Young-diagram inequalities for an SU(3) strip with five sites, two triangles and one pendant site per cell

For each n ∈ ℤ, the sites aₙ, bₙ, cₙ, dₙ and fₙ have three states (colours), P swaps two sites, and

H = Σₙ [P(aₙ, bₙ) + P(aₙ, cₙ) + P(aₙ, dₙ) + P(bₙ, dₙ) + P(cₙ, dₙ) + P(dₙ, fₙ) + P(dₙ, aₙ₊₁)].

Bound the ground-state energy per cell, e, in exact rationals.

Bounds and percentage ranges are rounded outwards (lower ends down, upper ends up), but values after ≈ are rounded to the nearest. The gap and percentages come from the printed bounds.

Averaged over n, let x = ⟨P(aₙ, bₙ) + P(aₙ, cₙ)⟩/2, y = ⟨P(aₙ, dₙ)⟩, z = ⟨P(bₙ, dₙ) + P(cₙ, dₙ)⟩/2, u = ⟨P(dₙ, fₙ)⟩ and v = ⟨P(dₙ, aₙ₊₁)⟩, so that e = 2x + y + 2z + u + v. A block here is two groups of sites, with one coupling inside each and one between them. The sum P(A) of all swaps in a group equals Σ(column − row) over the boxes of its Young diagram, which has at most three rows and is written by row lengths. The swaps across are P(A; B) = P(A ∪ B) − P(A) − P(B), and α⊗β → γ gives the diagrams of A, B and A ∪ B. A block's lowest level, averaged over its images under the lattice's symmetries, is a linear inequality on the means, and a linear program combines these.

Single bonds give x ≥ −1, y ≥ −1, z ≥ −1, u ≥ −1 and v ≥ −1, so e ≥ −2 − 1 − 2 − 1 − 1 = −7. Such blocks of three gain nothing in x, y, z, u and v alone.

Blocks of four sites:
- P(a₁, d₁; b₁, c₁) is least for [11]⊗[2] → [211], at −2 + 1 − 1 = −2, tied with [2]⊗[11] → [211] and [2]⊗[2] → [22], so x + z ≥ −1 (the last optimum had −2).
- P(a₁, f₁, a₂; d₁) is least for [21]⊗[1] → [211], at −2 − 0 = −2, so y + u + v ≥ −2 (was −3).
Then e = 2(x + z) + (y + u + v) ≥ −2 − 2 = −4. An optimal point is x = −2/3, y = −2/3, z = −1/3, u = −1, v = −1/3.

Blocks of five sites:
- P(d₁, b₂, c₂, d₂; a₂) is least for [22]⊗[1] → [221], at −2 − 0 = −2, tied with [31]⊗[1] → [311], so 2x + y + v ≥ −2 (was −7/3).
- P(a₁, b₁, f₁, a₂; d₁) is least for [22]⊗[1] → [221], at −2 − 0 = −2, tied with [31]⊗[1] → [311], so y + z + u + v ≥ −2 (was −7/3).
Then e = (1/3)(2x + y + v) + (4/3)(x + z) + (2/3)(y + z + u + v) + (1/3)u ≥ −2/3 − 4/3 − 4/3 − 1/3 = −11/3 ≈ −3.6667. An optimal point is x = −2/3, y = −1/3, z = −1/3, u = −1, v = −1/3.

Blocks of six sites:
- P(a₁, b₁, c₁, f₁, a₂; d₁) is least for [32]⊗[1] → [321], at 0 − 2 = −2, tied with [41]⊗[1] → [411], so y + 2z + u + v ≥ −2 (was −7/3).
Then e = (1/2)(2x + y + v) + (x + z) + (1/2)(y + 2z + u + v) + (1/2)u ≥ −1 − 1 − 1 − 1/2 = −7/2 = −3.5. An optimal point is x = −3/4, y = 0, z = −1/4, u = −1, v = −1/2.

Bring in the uncoupled p = ⟨P(bₙ, cₙ)⟩ and q = ⟨P(dₙ, bₙ₊₁) + P(dₙ, cₙ₊₁)⟩/2, which must cancel in the end:
- 3P(a₂, b₂, c₂; d₁, d₂) + 5P(a₂, b₂, c₂) is least for [111]⊗[11] → [221], at 3(−2 + 3 + 1) + 5×(−3) = −9, tied with [111]⊗[2] → [311] and [21]⊗[2] → [221], so 10x + 3y + 6z + 3v + 5p + 6q ≥ −9.
- P(a₁, b₁, c₁, d₁) is least in [211], at −1 − 2 + 1 = −2, so 2x + y + 2z + p ≥ −2.
- 3P(d₁, b₂, c₂; a₂) − P(d₁, b₂, c₂) is least for [21]⊗[1] → [211], at 3(−2 − 0) − 0 = −6, tied with [3]⊗[1] → [31], so 6x + 3v − p − 2q ≥ −6.
- 2P(b₁, c₁; a₁) − P(b₁, c₁) is least for [11]⊗[1] → [111], at 2(−3 + 1) − (−1) = −3, tied with [2]⊗[1] → [21], so 4x − p ≥ −3.
Then e = (1/45)(10x + 3y + 6z + 3v + 5p + 6q) + (1/5)(2x + y + 2z + p) + (1/15)(6x + 3v − p − 2q) + (11/45)(4x − p) + (11/15)(y + 2z + u + v) + (4/15)u ≥ −1/5 − 2/5 − 2/5 − 11/15 − 22/15 − 4/15 = −52/15 ≈ −3.4667. An optimal point is x = −11/15, y = −2/15, z = −7/30, u = −1, v = −2/5, p = 1/15, q = 1/6.

All two-group blocks of up to six among seven consecutive sites (ordered a₁, b₁, c₁, d₁, f₁, a₂, …), with 22 unknowns, give e ≥ −314/91 ≈ −3.4505 from 11 inequalities, a separate certificate that is not printed. The uncoupled p and q were picked with hindsight, by trying subsets of the means in this program's certificate.

From above, take products of antisymmetrized blocks. A swap is −1 inside one, and between blocks its mean is the chance of equal colours. Periods of 1 and 2 cells were searched.
- Single sites, repeated every cell: give colour 1 to a₁, f₁, colour 2 to b₁, c₁ and colour 3 to d₁. Then x = 0, y = 0, z = 0, u = 0 and v = 0, so e ≤ 0.
- Pairs, repeated every cell: antisymmetrize a₁b₁ in colours {1, 2} and c₁d₁ in colours {1, 3}; give colour 2 to f₁. Then x = (−1 + 1/4)/2 = −3/8, y = 1/4, z = (−1 + 1/4)/2 = −3/8, u = 0 and v = 1/4, so e ≤ −1.
- Up to three sites, repeated every two cells: antisymmetrize a₁b₁c₁ in a singlet, d₁f₁ in colours {1, 2}, a₂b₂ in colours {1, 3} and c₂d₂f₂ in a singlet. Then x = (−3×1 + 1/3)/4 = −2/3, y = 1/3, z = (3×1/3 − 1)/4 = 0, u = −1 and v = (1/4 + 1/3)/2 = 7/24, so e ≤ −41/24 ≈ −1.7083.

Numerically, weighted clusters of 9 sites certify e ≥ −2.996 (0.7 s for the best cluster tried), and a matrix-product state of bond dimension 32 certifies e ≤ −2.885 (3 s). The gap between the rational bounds −314/91 (from all two-group blocks) and −41/24 is 1.74, about 33% of the best upper bound's depth below the infinite-temperature energy of 7/3. By the numerical bounds, the rational lower bound's own error is 26 to 33% of that gap.

The matrix-product state has x = −0.48416, y = −0.38125, z = −0.47016, u = −0.53250, v = −0.06336, p = 1.00000 and q = 0.29746 (uncertified). Its excess over −52/15 is the sum of each inequality's slack times its multiplier:

inequality | slack | multiplier | product
10x + 3y + 6z + 3v + 5p + 6q ≥ −9 | 6.78837 | 1/45 | 0.1509
2x + y + 2z + p ≥ −2 | 0.71011 | 1/5 | 0.1420
6x + 3v − p − 2q ≥ −6 | 1.31004 | 1/15 | 0.0873
4x − p ≥ −3 | 0.06336 | 11/45 | 0.0155
y + 2z + u + v ≥ −2 | 0.08257 | 11/15 | 0.0606
u ≥ −1 | 0.46750 | 4/15 | 0.1247

These products, from the rounded means, add up to 0.5810.

With coupling J on the v bonds, e = 2x + y + 2z + u + Jv. Keep to coupled pairs. Other blocks then matter too:
- P(b₁, c₁, d₁; a₁) is least for [21]⊗[1] → [211], at −2 − 0 = −2, so 2x + y ≥ −2.
- P(a₁, b₁, c₁, f₁; d₁) is least for [22]⊗[1] → [221], at −2 − 0 = −2, tied with [31]⊗[1] → [311], so y + 2z + u ≥ −2.
- P(d₁, b₂, c₂; a₂) is least for [21]⊗[1] → [211], at −2 − 0 = −2, so 2x + v ≥ −2.

J | optimal x, y, z, u, v | e ≥
0 to 1 | −3/4, −1/2, −1/4, −1, 0 | −7/2
1 to 2 | −3/4, 0, −1/4, −1, −1/2 | −3 − (1/2)J
2 to 4 | −1/2, 0, 0, −1, −1 | −2 − J